Onsager's lower bound for Md⁸³⁺

Md⁸³⁺ (argon-like mendelevium) has 18 electrons and a fixed nucleus, with H = Σᵢ(−½∇ᵢ² − 101/rᵢ) + W (continuum, nonrelativistic, atomic units), where W sums 1/rᵢⱼ over 153 pairs. Bound its lowest energy E by replacing W with a one-electron potential.

Bounds are rounded outwards (lower ones down, upper ones up). Gaps and percentages come from the printed numbers.

The Hartree–Fock determinant [Ne] 3s² 3p⁶ ¹S gives E ≤ −23175. Its repulsion, 1704, is a spherical Hartree energy of 1928 less X = 224 for exchange and self-interaction. Dropping W leaves hydrogenic shells with 2, 8 and 8 electrons, so E ≥ −101²(2/2 + 8/8 + 8/18) ≥ −24936.

Smear each electron into a unit cloud ∝ exp(−|x − xᵢ|²/s²). By Newton's theorem two clouds repel by at most 1/rᵢⱼ, and the 18 clouds minus any screening charge σ have positive Coulomb energy, a square that we drop. If σ is a sum of Gaussians with charges q and radii a,

W ≥ Σᵢu(rᵢ) − D,  u(r) = Σq erf(r/√(a² + s²))/r − 1/(√(2π)s),  D = ΣΣqq′/√(π(a² + a′²)).

The electrons are now independent, so E is at least the sum of the 18 lowest levels of −½∇² − 101/r + u, less D. One Gaussian, with q = 16.1, a = 0.063 and s = 0.026, makes u = 16.1 erf(r/√0.004645)/r − 1/(0.026√(2π)) and D = 16.1²/(0.063√(2π)) ≤ 1641.43. Sturm counts bound the levels from below, per electron: 1s² −4854.68, 2s² −1080.84, 2p⁶ −1067.26, 3s² −456.41, 3p⁶ −448.50, so E ≥ −21878.42 − 1641.43 ≥ −23520.

Mean radii run from 0.015 to 0.14, so let each electron take, at each r, the allowed s that makes u largest. Each row refits the parameters (the first four rows start from the later ones), and its gap is measured from −23175.

Gaussians in σ | total charge | allowed widths | E ≥ | gap | gap/X | seconds
1 | 16.1 | 0.026 | −23520 | 345 | 1.54 | 0.7
3 | 17.9 | 0.024 | −23483 | 308 | 1.38 | 0.5
3 | 17.96 | 0.017, 0.046 | −23412 | 237 | 1.06 | 0.6
3 | 18 | 0.013, 0.023, 0.052 | −23394 | 219 | 0.978 | 0.5
1 | 15.2 | all | −23447 | 272 | 1.21 | 0.3
2 | 17.6 | all | −23382 | 207 | 0.924 | 0.5
3 | 17.8 | all | −23377 | 202 | 0.902 | 1

Of the first row's gap, more Gaussians alone remove 11%, free widths alone 21%, and both 41%.

With the single width 0.024, (q, a) = (1.5, 0.026), (5.9, 0.043), (10.5, 0.11) gives D ≤ 1705.17 and, per electron, the lower bounds 1s² −4837.94, 2s² −1079.31, 2p⁶ −1063.64, 3s² −450.88, 3p⁶ −443.22, so E ≥ −21777.42 − 1705.17 ≥ −23483.

The last row's (q, a) = (1.9, 0.015), (6.3, 0.042), (9.6, 0.12) gives D ≤ 1789.22 (the unrounded sum of self-energies near 96.0, 377, 306 and cross terms near 303, 170, 537). At a few radii, with one term for each Gaussian and the smeared electron's self-energy last, adding the terms as rounded:

r | best s | u(r) | screened charge 101 − ru
0.01 | 0.010 | 108 + 162 + 90 − 40 = 320 | 97.8
0.02 | 0.013 | 80 + 151 + 89 − 31 = 289 | 95.2
0.05 | 0.024 | 37.5 + 107.9 + 83.8 − 16.6 = 212.6 | 90.4
0.1 | 0.043 | 19.0 + 61.8 + 70.3 − 9.3 = 141.8 | 86.8
0.2 | 0.085 | 9.5 + 31.4 + 45.4 − 4.7 = 81.6 | 84.7

Its lowest levels, beside those of the bare nucleus:

subshell | electrons | −101²/2n² | level ≥ | running sum
1s | 2 | −5101 | −4796.18 | −9592.36
2s | 2 | −1275 | −1074.44 | −11741.24
2p | 6 | −1275 | −1056.25 | −18078.74
3s | 2 | −567 | −444.18 | −18967.10
3p | 6 | −567 | −436.69 | −21587.24

So E ≥ −21587.24 − 1789.22 ≥ −23377, and the gap of 202 is 0.87% of the upper bound's size and 12% of the repulsion. Deleting each Gaussian in turn, without refitting, costs 83, 376 and 308.

Evaluating each step in the determinant splits the gap (uncertified):

source | first row | last row
smearing | 175.3 | 91.7
square: clouds about their mean | 131.8 | 108.2
square: that mean minus σ | 34.7 | 0.2
the rest: orbital relaxation, mesh and rounding | 3.2 | 1.9

The hole energy, u minus the potential of σ, stands in for exchange. Per electron:

orbital | ⟨r⟩ | s there | exchange | hole energy | ratio
1s | 0.015 | 0.012 | −35.6 | −54.1 | 1.5
2s | 0.062 | 0.028 | −13.4 | −23.7 | 1.8
2p | 0.052 | 0.024 | −13.4 | −27.0 | 2.0
3s | 0.14 | 0.058 | −6.13 | −11.5 | 1.9
3p | 0.14 | 0.058 | −5.59 | −12.4 | 2.2

Summed over the determinant's electrons, hole energies overshoot exchange by 37, 102 and 52 in shells n = 1, 2 and 3. The gap is 47% of the 3p orbital's binding energy, 432.